Raising a lower bound with T1 and T2 operators, a few at a time: one C=O bond and one C–C σ bond of vinyl acetate with its C4–C5 bond stretched to 2.85 Å

Vinyl acetate (C₄H₆O₂, SMILES C=COC(C)=O, with its heavy atoms numbered from the left), with its C4–C5 bond stretched from 1.50 to 2.85 Å. Bond lengths in Å: C4–O6 1.20. We keep 6 electrons in 6 atom-centred combinations of RHF/6-31G orbitals, and freeze the other 40. They are 1 = sp(C4→O6), 2 = sp(O6→C4), 3 = pz(C4), 4 = pz(O6), 5 = sp(C4→C5), 6 = p(C5→C4).

Let a_p and b_p remove an up and a down electron from orbital p, and E_pq = a_p†a_q + b_p†b_q. Then H = Σ h_pq E_pq + ½ Σ (pq|rs) (E_pq E_rs − δ_qr E_ps) is defined by these rounded integrals, with h_pq = h_qp and (pq|rs) = (qp|rs) = (rs|pq). Any others are set to zero. That can drop small repulsion integrals, apart from their mean field, which we add to h. With that and the rounding, this H is only a model of the active space. Energies are in millihartree.
h11 = −2893, h22 = −3573, h33 = −2501, h44 = −2921, h55 = −2540, h66 = −1445, h12 = −810, h15 = −163, h16 = 4, h25 = 21, h26 = 14, h34 = −165, h56 = −48
(11|11) = 793, (11|22) = 607, (11|33) = 617, (11|44) = 465, (11|55) = 548, (11|66) = 216, (22|22) = 1126, (22|33) = 435, (22|44) = 817, (22|55) = 383, (22|66) = 204, (33|33) = 620, (33|44) = 364, (33|55) = 552, (33|66) = 218, (44|44) = 809, (44|55) = 319, (44|66) = 188, (55|55) = 677, (55|66) = 268, (66|66) = 539
(12|12) = 20, (13|13) = 71, (14|14) = 7, (15|15) = 39, (23|23) = 2, (24|24) = 91, (25|25) = 10, (26|26) = 5, (34|34) = 5, (35|35) = 71, (46|46) = 2, (56|56) = 6
(11|12) = 48, (11|15) = 17, (11|16) = 7, (11|25) = −4, (11|26) = −5, (11|34) = 6, (11|56) = −14, (22|12) = 23, (22|15) = 27, (22|16) = 7, (22|25) = −63, (22|26) = −9, (22|34) = −2, (22|56) = −18, (33|12) = 18, (33|15) = 8, (33|16) = 4, (33|25) = 11, (33|26) = −3, (33|34) = −3, (33|56) = −9, (44|15) = 23, (44|16) = 6, (44|25) = −43, (44|26) = −6, (44|34) = −8, (44|56) = −16, (55|12) = 4, (55|15) = −6, (55|25) = 27, (55|34) = −7, (55|56) = −3, (66|15) = −5, (66|16) = −3, (66|25) = 5, (66|26) = 3, (66|34) = −2, (66|56) = −7
(12|15) = 7, (12|25) = −2, (12|34) = 6, (13|14) = 13, (13|23) = 5, (13|24) = 23, (13|35) = 38, (14|23) = 3, (14|24) = 8, (14|35) = 7, (15|25) = −8, (15|26) = 2, (15|34) = 4, (23|24) = 4, (23|35) = 5, (24|35) = 9, (24|45) = −5, (24|46) = −3, (35|45) = −4

E₀ is the lowest energy of this finite-basis H for 6 electrons with total spin 0. ⟨H⟩ is linear in the moments γ_pq = ⟨E_pq⟩ and Γ(pq|rs) = ⟨E_pq E_rs⟩ − δ_qr γ_ps, the spin-free one- and two-electron reduced density matrices (RDMs). As H is real, we can take the state to be real, with γ_pq = γ_qp and Γ(pq|rs) = Γ(rs|pq) = Γ(qp|sr). Minimizing ⟨H⟩ over all values of the moments that meet a chosen set of necessary conditions is a semidefinite program, and gives a lower bound (the variational 2-RDM method, or bootstrap).

Our operators are the excitations E_pq, the triplet excitations M_pq = √6 b_p†a_q, the singlet pairs S_pq = b_q a_p + b_p a_q, the triplet pairs T_pq = √6 a_q a_p, the hole pairs S† and T†, and c_p = √2 a_p and c†. The square roots only clear fractions. Averaging a state over all directions of its spin leaves γ and Γ unchanged, so we always do so, for trial states too. Then γ and Γ determine the averages of our operators' products, through ⟨a_p†a_q⟩ = γ_pq/2, ⟨a_p†b_r†b_s a_q⟩ = [2Γ(pq|rs) + Γ(ps|rq)]/6 and ⟨a_p†a_r†a_s a_q⟩ = [Γ(pq|rs) − Γ(ps|rq)]/6, and the same with a and b exchanged.

The N-representability conditions that we impose are:
- Sum rules, two for the number of electrons and one for the total spin: Σ γ_pp = 6, Σ_r Γ(pq|rr) = 5γ_pq and Σ_r Γ(pr|rq) = −γ_pq.
- The square O†O has ⟨O†O⟩ ≥ 0 for every real combination O of the operators in a chosen basis, so that their moment matrix ⟨A†B⟩ is positive semidefinite. It has a block for each type of operator, and the constant 1 counts as type E. Complete blocks give the P (S, T), Q (S†, T†) and G (E, M) conditions.

For a cubic operator O, the three-body terms cancel in the anticommutator {O†, O} = O†O + OO†, which we take as its square. So ⟨{O†, O}⟩ ≥ 0 is one more condition on the same moments (Erdahl). Cubic operators in the basis get blocks of their own, with entries ⟨{A†, B}⟩. The blocks Ec and Ma hold the products E_pq c_r (spin 1/2) and M_pq a_r (spin 3/2), and if complete they give the T2 condition. Sc and Ta hold S_pq c_r (spin 1/2) and T_pq a_r (spin 3/2), and give T1. Not all are independent, as S_pq c_r + S_qr c_p + S_rp c_q = 0.

This H is small enough to diagonalize, so we do that first. To make a trial state, we take the main kets of the exact lowest state, and optimize and round their amplitudes. This trial state, which we don't normalize, gives an upper bound. In its kets, pq creates the singlet pair a_p†b_q† + a_q†b_p†, and pp creates a_p†b_p†.
ψ = 200|22 34 56⟩ + 185|12 44 56⟩ + 179|22 44 56⟩ + 170|12 34 56⟩ + 166|22 44 55⟩ + 160|12 44 55⟩ + 150|11 44 56⟩ + 143|22 34 55⟩ + 122|11 44 55⟩ + 113|12 34 55⟩ + 107|11 34 56⟩ + 90|22 33 56⟩ + 68|22 34 66⟩ + 67|11 34 55⟩ + 63|12 44 66⟩ + 61|12 34 66⟩ + 59|12 33 56⟩ + 59|22 33 55⟩ + 59|22 44 66⟩ + 54|11 44 66⟩ + 41|11 34 66⟩ − 38|26 44 55⟩ + 37|12 33 55⟩ + 35|22 33 66⟩ + 31|11 33 56⟩ − 28|16 44 55⟩ + 26|22 35 46⟩ − 26|26 34 55⟩ + 25|12 33 66⟩ + 21|12 35 46⟩ + 18|11 33 55⟩ + 14|11 33 66⟩ − 14|16 34 55⟩ + 14|25 44 66⟩ + 13|11 35 46⟩ − 13|12 33 44⟩ − 13|22 33 44⟩ + 11|13 24 56⟩ + 11|15 44 66⟩ + 11|25 34 66⟩ − 10|11 33 44⟩ − 9|11 22 56⟩ − 8|26 33 55⟩ − 7|11 22 55⟩ + 7|13 24 55⟩ − 7|15 22 44⟩ + 7|15 34 66⟩ − 7|16 22 44⟩ − 5|11 26 33⟩ + 5|16 22 33⟩ + 5|26 33 44⟩ − 4|11 26 34⟩ + 4|13 24 66⟩ − 4|14 22 36⟩ + 4|16 33 44⟩ + 4|25 33 66⟩ − 4|33 44 56⟩ − 3|11 22 34⟩ + 3|11 24 35⟩ + 3|11 24 36⟩ − 3|14 22 35⟩ + 3|15 26 44⟩ + 3|16 22 55⟩ − 3|16 33 55⟩
Its energy is U ≈ −11645.809, and its correlation energy, counted from the determinant of its most occupied natural orbitals, is 105. The orbitals hold 0.78, 1.21, 0.65, 1.35, 1.18 and 0.83 electrons. By the gap we mean U minus the lower bound, and by a gain or loss a rise or fall of the lower bound. We also use E₀ to judge our progress and decide when to stop.

We start with every linear and quadratic operator in the basis. The bound is then −11654.54.

At each step we look for single operators or small groups that would rule out the current minimizer, and shortlist them, mainly by cheap estimates that use ψ. We try each candidate by solving again, and keep the one that raises the bound most per operator. Those that we show or work through are picked afterwards: the winner, and a sample that favours large gains and violations. Choices are made before rounding, and ties or very near ties are broken arbitrarily. Gains, losses and computed bounds follow from the rounded gaps, so a very small gain or loss shows as zero. Moments, matrix entries, weights and other diagnostics are each rounded from unrounded values, so they can disagree in the last digits, or show as zero when small. Numbers are computed in floating point unless they are called proved. Proved bounds are rounded outwards, and the windows between them come from the printed numbers, as do percentages. By the minimizer we mean the optimal moments, taken near their analytic centre if they aren't unique.

The dual solution is a certificate: it writes ⟨H⟩ as the bound plus nonnegative terms, such as weighted squares. A term's slack is its value in ψ, so the slacks add up to the gap and show where the bound, or ψ, falls short. In a tight certificate, an operator's square can therefore have a large weight only if the operator nearly annihilates ψ. A certificate's split into squares isn't unique, so squares that we quote in different places can come from different splits.

Step 1. The gap is 8.73. We try 24 candidates, and show 7.
Terms with most slack, taking at most one from each block: the square of E22 + 0.78 E44 − 0.38 E21 − 1.91 + … with weight 365 has 1.1; the square of M66 + M55 + 0.68 M44 + 0.65 M33 + … with weight 49 has 0.7.
The off-diagonal moments that lower the minimizer's energy most, relative to ψ, are Γ(35|53) = −0.481 (−0.449 in ψ; coefficient 71 in ⟨H⟩, counting every term with this moment), Γ(35|35) = −0.035 (−0.018 in ψ; coefficient 71 in ⟨H⟩), Γ(13|35) = −0.039 (−0.026 in ψ; coefficient 76 in ⟨H⟩) and Γ(13|53) = −0.014 (−0.004 in ψ; coefficient 76 in ⟨H⟩).
Gains from some candidates: E32c6, E35c6, E36c5, E46c5 and E46c6 → 0.54; M31a5, M45a6, M54a6, M63a5 and M64a5 → 0.55; M33a6, M34a5, M44a5 and M55a6 → 0.88; M33a6, M34a5, M44a5, M55a6 and M65a6 → 1.11; M33a6, M34a5 and M55a6 → 0.48; M33a6 and M55a6 → 0.43; S35c6, S36c5, S44c3 and S66c3 → 0.73.
A larger group can help where its members can't. So when progress is slow, we may also add many of a block's operators at once, and repeatedly drop those that the certificate needs least. Of the groups along the way that are small enough for one step (never over 14) and keep over 15% of the gain that the pruning starts with, we take the one that gains most per operator. Blocks that are hardly violated or lack fewer than four operators are left out. A dash means that the operators added gain too little to be worth pruning, or that pruning left no such group. In blocks Ec, Ma and Sc the pruning starts from only 64 of the missing operators.
block | lowest eigenvalue if complete | missing operators | gain from all | group left by pruning | its gain | per operator
Ec | −0.059 | 216 | 7.93 | E43c4, E44c3, E53c5, E53c6, E55c4, E56c4, E63c5, E63c6, E65c3, E66c4 | 0.59 | 0.059
Ma | −0.051 | 90 | 6.27 | M11a3, M12a3, M21a3, M22a3, M23a5, M33a4, M45a6, M52a4, M53a5, M53a6, M54a6, M63a6, M64a5 | 1.78 | 0.14
Sc | −0.058 | 90 | 6.28 | S15c2, S25c1, S26c5, S33c6, S34c2, S35c4, S44c1, S44c2, S45c3, S55c3, S55c4, S56c4, S66c3, S66c5 | 2.19 | 0.16
Ta | −0.011 | 20 | 1.53 | T12a4, T23a6, T24a6, T45a6 | 0.57 | 0.14
We keep M33a6, M34a5, M44a5, M55a6 and M65a6.

If a square averages to −v at the minimizer, forcing it up to zero should raise the bound by about kv²/2, where k is its stiffness. A new operator often gains more than that, since it allows other squares too. One extra solve gives the stiffness of every square: 1/k = gᵀ(∇²Φ)⁻¹g, where g is the gradient of that average with respect to the independent moments, and Φ = −μ Σ log det is the interior-point solver's barrier, summed over the blocks and scalar inequalities, at the central path's point with μ = gap/200.

Step 2. The gap is 7.62. We try 48 candidates, and show 9.
The minimizer has Γ(44|44) = 0.782 (0.791 in ψ) and Γ(35|45) = 0.032 (0.013 in ψ; coefficient −8 in ⟨H⟩). For A = S44c3 and B = S55c4,
⟨{A†, A}⟩ = 8 − 4γ33 − 8γ44 + 4Γ(33|44) + 4Γ(44|44) = 0.000
⟨{A†, B}⟩ = −4Γ(35|45) = −0.127, ⟨{B†, B}⟩ = 8 − 4γ44 − 8γ55 + 4Γ(44|55) + 4Γ(55|55) = 1.53
So O = A + 0.1B has ⟨{O†, O}⟩ = −0.010, against 0.013 in ψ.
Adding S44c3 and S55c4 would give the enlarged matrix the lowest eigenvalue −0.010, whose eigenvector's square has stiffness 1800, which suggests a gain of 0.09. They gain 0.11, though neither helps alone.
Other candidates:
add | lowest eigenvector of the enlarged matrix | eigenvalue −v | eigenvector's square in ψ | k | kv²/2 | gain
M33a4, M45a6, M53a6 | M45a6 + 0.3 M33a4 + 0.1 M53a6 | −0.012 | 0.014 | 2700 | 0.19 | 0.21
M44a6 | 0.9 M55a6 + 0.3 M44a6 + 0.2 M65a6 + 0.1 M44a5 + … | −0.0022 | 0.0035 | 11000 | 0.03 | 0.05
M53a4 | M53a4 − 0.2 M65a6 − 0.1 M44a5 + 0.1 M33a6 + … | −0.0089 | 0.010 | 2300 | 0.09 | 0.11
M63a4 | M63a4 − 0.2 M55a6 + 0.1 M34a5 + 0.09 M65a6 + … | −0.011 | 0.0089 | 1700 | 0.10 | 0.15
S33c5, S33c6, S66c5 | S66c5 − 0.1 S33c6 − 0.07 S33c5 | −0.017 | 0.016 | 1100 | 0.16 | 0.24
S33c6, S66c5 | S66c5 − 0.09 S33c6 | −0.014 | 0.014 | 1700 | 0.17 | 0.21
T12a3, T12a4 | 0.8 T12a4 + 0.5 T12a3 | −0.0050 | 0.0015 | 7300 | 0.09 | 0.11
T35a6, T45a6 | 0.8 T35a6 − 0.5 T45a6 | −0.0050 | 0.0015 | 7300 | 0.09 | 0.11
We keep M63a4, which takes two electrons from pz(C4) and pz(O6) and puts one into p(C5→C4). The new certificate has M63a4 in the square of M63a4 − 0.66 M55a6 + 0.1 M33a6 − 0.05 M44a5 + …, with weight 23.

Step 3. The gap is 7.47. We try 48 candidates, and show 10.
Slack in each block or other part of the certificate, leaving out any that rounds to zero: E 3.8, M 1.3, S 0.8, S† 0.6, T 0.1, T† 0.5, Ma 0.4.
The minimizer has Γ(35|53) = −0.468 (−0.449 in ψ; coefficient 71 in ⟨H⟩) and Γ(55|55) = 0.461 (0.456 in ψ). For A = M55a6, B = M33a6, C = M43a5 and D = M65a6,
⟨{A†, A}⟩ = 3γ55 − 3Γ(55|55) − Γ(55|66) − 2Γ(56|65) = 0.0360
⟨{A†, B}⟩ = −Γ(33|55) − 2Γ(35|53) = 0.1986, ⟨{B†, B}⟩ = 3γ33 − 3Γ(33|33) − Γ(33|66) − 2Γ(36|63) = 1.462
⟨{A†, C}⟩ = Γ(34|56) + 2Γ(36|54) = −0.0714, ⟨{B†, C}⟩ = −2Γ(34|56) − Γ(36|54) = −0.960, ⟨{C†, C}⟩ = 3γ44 − 2Γ(33|44) + Γ(33|55) − Γ(34|43) − Γ(35|53) − 2Γ(44|55) − Γ(45|54) = 1.004
⟨{A†, D}⟩ = 3γ56 − 3Γ(55|56) − 3Γ(56|66) = −0.0088, ⟨{B†, D}⟩ = −Γ(33|56) − 2Γ(35|63) = −0.037, ⟨{C†, D}⟩ = Γ(34|66) + 2Γ(36|64) = 0.081, ⟨{D†, D}⟩ = 3γ66 − Γ(55|66) − 2Γ(56|65) − 3Γ(66|66) = 0.063
So O = A − 0.25B − 0.2C + 0.2D has ⟨{O†, O}⟩ = −0.0030, against 0.0064 in ψ.
Adding M43a5 would give eigenvalue −0.0046 and stiffness 4300, so we expect 0.05. It gains 0.10.
Other candidates:
add | eigenvector | −v | in ψ | k | kv²/2 | gain
M34a6 | 0.9 M63a4 + 0.3 M55a6 + 0.2 M34a5 − 0.1 M34a6 + … | −0.0036 | 0.0079 | 7700 | 0.05 | 0.08
M35a6, M45a6 | 0.9 M45a6 + 0.4 M35a6 | −0.0053 | 0.0066 | 2200 | 0.03 | 0.05
M43a4, M45a6 | M45a6 + 0.3 M43a4 | −0.0038 | 0.011 | 4200 | 0.03 | 0.04
M44a6 | 0.9 M55a6 + 0.3 M44a6 + 0.3 M65a6 + 0.2 M63a4 + … | −0.0042 | 0.0033 | 12000 | 0.11 | 0.15
M51a5 | 0.8 M63a4 − 0.5 M55a6 + 0.1 M65a6 + 0.021 M51a5 + … | −0.00067 | 0.0065 | 20000 | <0.01 | 0.02
M53a4 | 0.8 M53a4 + 0.6 M63a4 − 0.05 M44a5 + 0.04 M34a5 + … | −0.016 | 0.0064 | 930 | 0.12 | 0.14
M61a2 | 0.8 M63a4 + 0.6 M61a2 − 0.1 M55a6 + 0.08 M34a5 + … | −0.0039 | 0.0046 | 18000 | 0.14 | 0.18
S33c4, S55c3, S56c3 | S33c4 + 0.1 S55c3 + 0.04 S56c3 | −0.010 | 0.0076 | 1300 | 0.07 | 0.10
T12a3, T12a4 | 0.8 T12a4 + 0.5 T12a3 | −0.0059 | 0.0016 | 7500 | 0.13 | 0.16
We keep M61a2, which takes two electrons from sp(C4→O6) and sp(O6→C4) and puts one into p(C5→C4).

Step 4. The gap is 7.29. We try 30 candidates, and show 10.
(a) The minimizer has Γ(33|66) = 0.575 (0.564 in ψ) and γ66 = 0.826 (0.830 in ψ). For A = M63a4, B = M61a2, C = M65a6 and D = M62a5,
⟨{A†, A}⟩ = 3γ66 + Γ(33|44) − 2Γ(33|66) − Γ(34|43) − Γ(36|63) − 2Γ(44|66) − Γ(46|64) = 0.0111
⟨{A†, B}⟩ = Γ(13|24) − Γ(14|23) = −0.00502, ⟨{B†, B}⟩ = 3γ66 + Γ(11|22) − 2Γ(11|66) − Γ(12|21) − Γ(16|61) − 2Γ(22|66) − Γ(26|62) = 0.0067
⟨{A†, C}⟩ = Γ(35|46) − Γ(36|45) = −0.0143, ⟨{B†, C}⟩ = Γ(15|26) − Γ(16|25) = 0.0015, ⟨{C†, C}⟩ = 3γ66 − Γ(55|66) − 2Γ(56|65) − 3Γ(66|66) = 0.0588
⟨{A†, D}⟩ = Γ(23|54) − Γ(24|53) = 0.0086, ⟨{B†, D}⟩ = Γ(12|25) − Γ(15|22) + 2Γ(15|66) + Γ(16|65) = 0.0241, ⟨{C†, D}⟩ = Γ(25|56) − Γ(26|55) + 3Γ(26|66) = 0.143, ⟨{D†, D}⟩ = 3γ66 + Γ(22|55) − 2Γ(22|66) − Γ(25|52) − Γ(26|62) − 2Γ(55|66) − Γ(56|65) = 0.95
So O = A + 0.9B + 0.5C − 0.1D has ⟨{O†, O}⟩ = −0.0016, against 0.0066 in ψ.
Adding M62a5 would give eigenvalue −0.0059 and stiffness 6900, so we expect 0.12. It gains 0.29.
(b) The minimizer has Γ(11|34) = 0.654 (0.666 in ψ; coefficient 12 in ⟨H⟩) and Γ(23|42) = −0.511 (−0.522 in ψ; coefficient 8 in ⟨H⟩). For A = T12a4 and B = T12a3,
⟨{A†, A}⟩ = 6 − 3γ11 − 3γ22 − 3γ44 + Γ(11|22) + Γ(11|44) − Γ(12|21) − Γ(14|41) + Γ(22|44) − Γ(24|42) = 0.005
⟨{A†, B}⟩ = −3γ34 + Γ(11|34) − Γ(13|41) + Γ(22|34) − Γ(23|42) = −0.0179, ⟨{B†, B}⟩ = 6 − 3γ11 − 3γ22 − 3γ33 + Γ(11|22) + Γ(11|33) − Γ(12|21) − Γ(13|31) + Γ(22|33) − Γ(23|32) = 0.021
So O = A + 0.7B has ⟨{O†, O}⟩ = −0.010, against 0.0026 in ψ.
Adding T12a3 and T12a4 would give eigenvalue −0.0065 and stiffness 7500, so we expect 0.16. They gain 0.18, though neither helps alone.
Gains from other candidates: M22a5 → 0.03; M25a6 → 0.02; M32a4 → 0.03; M51a5 → 0.26; M52a5 → 0.03; M52a6 → 0.23; M53a4 → 0.11; M61a6 → 0.30.
We keep M61a6, which takes two electrons from sp(C4→O6) and p(C5→C4) and puts one into p(C5→C4). The new certificate has M61a6 in the square of M61a2 + 0.93 M63a4 − 0.87 M55a6 − 0.06 M61a6 + …, with weight 50, and its cross terms with M61a6 supply −5.9 of the coefficient −10 of Γ(11|26) in ⟨H⟩.

Step 5. The gap is 6.99. We try 48 candidates, and show 7.
Gains from some candidates: M31a4 → 0.02; M32a4 → 0.02; M41a4 → 0.02; M44a6 → 0.10; M53a4 → 0.06; T12a3 and T12a4 → 0.16; T35a6 and T45a6 → 0.16.
We again add many operators at once and prune them. In blocks Ec, Ma and Sc the pruning starts from only 64 of the missing operators.
block | lowest eigenvalue if complete | missing operators | gain from all | group left by pruning | its gain | per operator
Ec | −0.037 | 216 | 6.19 | – | – | –
Ma | −0.041 | 82 | 4.53 | M45a6, M53a6, M54a5, M54a6, M62a4, M63a6, M64a5 | 0.86 | 0.12
Sc | −0.047 | 90 | 4.54 | S11c3, S11c4, S13c2, S14c2, S22c4, S23c1, S24c1, S24c5, S33c4, S35c2, S35c6, S44c3, S55c4, S66c3 | 0.59 | 0.042
Ta | −0.013 | 20 | 1.21 | T12a3, T12a4, T13a5, T14a5, T23a5, T24a5 | 0.98 | 0.16
We keep T12a3, T12a4, T13a5, T14a5, T23a5 and T24a5.

Step 6. The gap is 6.01. We try 31 candidates, and show 8.
Terms with most slack: the square of E22 + 0.85 E44 − 0.5 E21 − 1.2 + … with weight 199 has 0.9; the square of T12† + 0.41 T34† − 0.31 T25† − 0.12 T15† + … with weight 101 has 0.33.
(a) The minimizer has Γ(15|26) = 0.020 (0.003 in ψ; coefficient 4 in ⟨H⟩) and γ33 = 0.656 (0.652 in ψ). For A = T35a6, B = T12a3, C = T13a5 and D = T24a5,
⟨{A†, A}⟩ = 6 − 3γ33 − 3γ55 − 3γ66 + Γ(33|55) + Γ(33|66) − Γ(35|53) − Γ(36|63) + Γ(55|66) − Γ(56|65) = 0.0089
⟨{A†, B}⟩ = Γ(15|26) − Γ(16|25) = 0.0042, ⟨{B†, B}⟩ = 6 − 3γ11 − 3γ22 − 3γ33 + Γ(11|22) + Γ(11|33) − Γ(12|21) − Γ(13|31) + Γ(22|33) − Γ(23|32) = 0.0249
⟨{A†, C}⟩ = −3γ16 − Γ(13|36) − Γ(15|56) + Γ(16|33) + Γ(16|55) = −0.032, ⟨{B†, C}⟩ = 3γ25 − Γ(11|25) + Γ(12|51) + Γ(23|35) − Γ(25|33) = 0.170, ⟨{C†, C}⟩ = 6 − 3γ11 − 3γ33 − 3γ55 + Γ(11|33) + Γ(11|55) − Γ(13|31) − Γ(15|51) + Γ(33|55) − Γ(35|53) = 1.43
⟨{A†, D}⟩ = −Γ(23|46) + Γ(26|43) = −0.084, ⟨{B†, D}⟩ = −Γ(14|35) + Γ(15|34) = 0.120, ⟨{C†, D}⟩ = Γ(12|34) − Γ(14|32) = 1.13, ⟨{D†, D}⟩ = 6 − 3γ22 − 3γ44 − 3γ55 + Γ(22|44) + Γ(22|55) − Γ(24|42) − Γ(25|52) + Γ(44|55) − Γ(45|54) = 1.64
So O = A − 0.9B + 0.1C + 0.06D has ⟨{O†, O}⟩ = −0.0048, against 0.0040 in ψ.
Adding T35a6 would give eigenvalue −0.0034 and stiffness 9200, so we expect 0.05. It gains 0.07.
(b) The minimizer has Γ(44|56) = 1.129 (1.115 in ψ; coefficient −32 in ⟨H⟩) and Γ(44|55) = 1.630 (1.615 in ψ). For A = M53a4, B = M63a4 and C = M34a5,
⟨{A†, A}⟩ = 3γ55 + Γ(33|44) − 2Γ(33|55) − Γ(34|43) − Γ(35|53) − 2Γ(44|55) − Γ(45|54) = 0.004
⟨{A†, B}⟩ = 3γ56 − 2Γ(33|56) − Γ(35|63) − 2Γ(44|56) − Γ(45|64) = −0.015, ⟨{B†, B}⟩ = 3γ66 + Γ(33|44) − 2Γ(33|66) − Γ(34|43) − Γ(36|63) − 2Γ(44|66) − Γ(46|64) = 0.007
⟨{A†, C}⟩ = 3Γ(35|35) = −0.08, ⟨{B†, C}⟩ = 3Γ(35|36) = −0.07, ⟨{C†, C}⟩ = 3γ33 − 2Γ(33|44) − 2Γ(33|55) − Γ(34|43) − Γ(35|53) + Γ(44|55) − Γ(45|54) = 1.61
So O = A + 0.9B + 0.1C has ⟨{O†, O}⟩ = −0.030, against 0.0089 in ψ.
Adding M53a4 would give eigenvalue −0.018 and stiffness 1000, so we expect 0.16. It gains 0.18.
Gains from other candidates: M11a5 → 0.06; M43a6 → 0.07; M51a2 → 0.10; M51a6 → 0.07; S33c4, S55c3 and S66c3 → 0.13; T12a5 and T13a4 → 0.04.
We keep M53a4, which takes two electrons from pz(C4) and pz(O6) and puts one into sp(C4→C5).

Step 7. The gap is 5.83. We try 47 candidates, and show 6.
add | eigenvector | −v | in ψ | k | kv²/2 | gain
M51a2 | 0.7 M55a6 − 0.5 M51a2 − 0.4 M61a2 − 0.2 M63a4 + … | −0.0043 | 0.0031 | 7400 | 0.07 | 0.14
M34a6, M52a5 | 0.7 M65a6 − 0.6 M55a6 − 0.3 M53a4 − 0.1 M61a2 + … | −0.011 | 0.0068 | 2500 | 0.15 | 0.28
M41a4 | 0.6 M63a4 − 0.5 M55a6 + 0.4 M61a2 + 0.022 M41a4 + … | −0.00071 | 0.0028 | 68000 | 0.02 | 0.06
M52a5 | 0.6 M53a4 + 0.6 M55a6 − 0.5 M65a6 − 0.08 M52a5 + … | −0.0067 | 0.0041 | 4100 | 0.09 | 0.10
S15c4, S33c4, S55c3 | S33c4 + 0.1 S55c3 + 0.07 S15c4 | −0.0044 | 0.0092 | 1800 | 0.02 | 0.03
T35a6 | 0.8 T12a3 − 0.6 T35a6 − 0.1 T12a4 + 0.1 T14a5 + … | −0.0036 | 0.0016 | 10000 | 0.06 | 0.09
We keep M51a2, which takes two electrons from sp(C4→O6) and sp(O6→C4) and puts one into sp(C4→C5).

Step 8. The gap is 5.69. We try 48 candidates, and show 9.
add | eigenvector | −v | in ψ | k | kv²/2 | gain
M22a5 | 0.7 M61a2 + 0.5 M63a4 − 0.3 M55a6 − 0.04 M22a5 + … | −0.0020 | 0.0037 | 24000 | 0.05 | 0.13
M11a5 | 0.8 M61a2 + 0.5 M63a4 − 0.3 M55a6 + 0.04 M11a5 + … | −0.0019 | 0.0037 | 24000 | 0.04 | 0.13
M31a4, M32a3 | 0.8 M53a4 + 0.3 M63a4 − 0.3 M55a6 − 0.2 M31a4 + … | −0.0055 | 0.0074 | 5800 | 0.09 | 0.12
M32a4 | 0.8 M53a4 + 0.4 M63a4 − 0.3 M55a6 − 0.05 M32a4 + … | −0.0033 | 0.0061 | 8500 | 0.05 | 0.10
M34a6, M52a5 | 0.5 M55a6 − 0.5 M65a6 + 0.5 M53a4 + 0.3 M63a4 + … | −0.0054 | 0.0069 | 4400 | 0.06 | 0.17
M43a5 | 0.8 M55a6 + 0.3 M63a4 + 0.3 M65a6 − 0.2 M43a5 + … | −0.0036 | 0.0048 | 6200 | 0.04 | 0.08
M62a5 | 0.5 M63a4 + 0.5 M65a6 − 0.5 M53a4 − 0.2 M62a5 + … | −0.0042 | 0.0039 | 5300 | 0.05 | 0.06
S15c4, S33c4, S44c3 | 0.7 S33c4 − 0.7 S44c3 + 0.05 S15c4 | −0.0042 | 0.010 | 850 | 0.01 | 0.01
T35a6 | 0.8 T12a3 − 0.5 T35a6 − 0.2 T12a4 + 0.1 T14a5 + … | −0.0015 | 0.0015 | 15000 | 0.02 | 0.03
We keep M22a5, which takes two electrons from sp(O6→C4) and sp(C4→C5) and puts one into sp(O6→C4).

Step 9. The gap is 5.56. We try 48 candidates, and show 4.
Slack by part: E 3.1, M 0.6, S 0.6, S† 0.4, T† 0.3, Ma 0.4, Ta 0.2.
Gains from some candidates: M31a3 → 0.06; M32a4 → 0.08; M43a5 → 0.08; S15c3, S33c4 and S44c3 → 0.00.
We again add many operators at once and prune them. In blocks Ec, Ma and Sc the pruning starts from only 64 of the missing operators.
block | lowest eigenvalue if complete | missing operators | gain from all | group left by pruning | its gain | per operator
Ec | −0.036 | 216 | 4.76 | – | – | –
Ma | −0.036 | 79 | 3.11 | M12a5, M31a3, M31a4, M32a3, M32a4, M34a6, M41a4, M42a3, M42a4, M51a5, M52a5, M61a5, M62a5 | 0.99 | 0.076
Sc | −0.042 | 90 | 3.17 | – | – | –
Ta | −0.0059 | 14 | 0.16 | – | – | –
We keep M32a4, which takes two electrons from sp(O6→C4) and pz(O6) and puts one into pz(C4).

In tables, O combines the new operators, and perhaps some already in the basis, so that its square has a negative average at the minimizer.

Steps 10 and 11, showing only what we keep:
step | gap | add | O | ⟨{O†, O}⟩ | in ψ | gain
10 | 5.48 | M43a5 | M55a6 + 0.3 M65a6 − 0.26 M33a6 − 0.2 M43a5 | −0.0026 | 0.0068 | 0.09
11 | 5.39 | M62a5 | M63a4 + 0.6 M65a6 − 0.2 M62a5 − 0.1 M43a5 + 0.08 M61a6 − 0.05 M33a6 | −0.0021 | 0.0052 | 0.10

Step 12. The gap is 5.29. We try 48 candidates, and show 5.
Gains from some candidates: M21a6 → 0.02; M23a4 → 0.07; M34a6 → 0.02; M43a6 → 0.03; S35c6, S55c3 and S55c4 → 0.03.
We again add many operators at once and prune them. In blocks Ec, Ma and Sc the pruning starts from only 64 of the missing operators.
block | lowest eigenvalue if complete | missing operators | gain from all | group left by pruning | its gain | per operator
Ec | −0.035 | 216 | 4.49 | – | – | –
Ma | −0.040 | 76 | 2.84 | M12a5, M21a5, M31a3, M31a4, M32a3, M34a6, M41a4, M42a3, M51a5, M52a5, M52a6, M61a5, M62a6 | 0.99 | 0.076
Sc | −0.046 | 90 | 2.90 | – | – | –
Ta | −0.0056 | 14 | 0.16 | – | – | –
We keep M12a5, M21a5, M31a3, M31a4, M32a3, M34a6, M41a4, M42a3, M51a5, M52a5, M52a6, M61a5 and M62a6.

Steps 13 to 19, showing only what we keep:
step | gap | add | O | ⟨{O†, O}⟩ | in ψ | gain
13 | 4.30 | M12a6 | (no short one found with round coefficients and a sizeable violation) | – | – | 0.07
14 | 4.23 | S55c3, S55c4, S56c4, S66c3 | S55c3 − 0.9 S66c3 − 0.7 S55c4 + 0.36 S56c4 | −0.045 | 0.030 | 0.20
15 | 4.03 | S36c5 | S66c3 − 0.8 S55c3 + 0.5 S55c4 − 0.4 S56c4 − 0.3 S36c5 | −0.010 | 0.011 | 0.14
16 | 3.89 | M13a4 | (no short one found with round coefficients and a sizeable violation) | – | – | 0.07
17 | 3.82 | M43a6 | (no short one found with round coefficients and a sizeable violation) | – | – | 0.06
18 | 3.76 | M11a2 | (no short one found with round coefficients and a sizeable violation) | – | – | 0.05
19 | 3.71 | M41a3 | (no short one found with round coefficients and a sizeable violation) | – | – | 0.05

At steps 6, 13 and 14 we also tried adding many operators at once and pruning them, but got no better small group. With 43 operators added, the bound is −11649.47 and the gap is 3.66. We stop here, after trying two more steps and undoing them, because they gain little per operator. The first one's best candidate, M23a4, would gain only 0.05. Adding many operators at once and pruning them gives no better small group.

To judge what completing one block would gain, we can add up kv²/2 over the negative eigenvectors that it would have at the last minimizer:
block | lowest eigenvalue | Σ kv²/2 | gain
Ec | −0.016 | 6.1 | 2.86
Ma | −0.011 | 1.5 | 1.21
Sc | −0.015 | 1.2 | 1.36
Ta | −0.0027 | 0.07 | 0.13
Completing every cubic block would leave a gap of 0.788.

The sum-of-squares certificate for the conditions that we chose, rounded to rational numbers and verified in exact arithmetic, proves E₀ ≥ −11649.47. These are some of its main squares:
weight | operator | slack
493 | E22 − 0.57 E21 + 0.38 E12 − 1.18 + … | 0.44
112 | M61a6 + 0.91 M51a5 + 0.88 M31a3 + 0.88 M41a4 + … | 0.20
38 | M31a4 − 0.82 M32a3 − 0.49 M62a6 + 0.49 M65a6 + … | 0.26
27 | M55a6 + 0.53 M11a2 − 0.22 M62a5 − 0.2 M31a3 + … | 0.12
19 | S66c3 − 0.83 S55c3 + 0.48 S55c4 − 0.37 S56c4 + … | 0.15
10 | M11a2 − 0.81 M53a4 + 0.8 M42a3 + 0.62 M51a2 + … | 0.16
The operator E22 − 1.2 E21 takes an electron from the antibonding combination of sp(O6→C4) and sp(C4→O6), φ2 − 1.2φ1 (where φ_p is orbital p), which holds only 0.015 electrons. So its square averages to only 0.046 in ψ, against 1.9 for E22 alone.
To see why M61a6 and M51a5 go together, note that (M61a6)†|22 34 56⟩ = −(M51a5)†|22 34 56⟩. So this ket of ψ is annihilated by the adjoint of M61a6 + M51a5. Its square averages to 0.069 in ψ, against 2.2 for M61a6 alone.
Note that M31a4|12 44 56⟩ = M32a3|22 34 56⟩. These kets have amplitudes 185 and 200 in ψ, so they cancel in M31a4 − 0.93 M32a3. Its square averages to 0.11 in ψ, against 1.3 for M31a4 alone.

With the trial state, we have proved −11649.47 ≤ E₀ ≤ −11645.80, a window of 3.67, or 3.5% of ψ's correlation energy. Our earlier diagonalization gave E₀ ≈ −11646.35, so the lower bound is off by 3.12 and the upper by 0.55.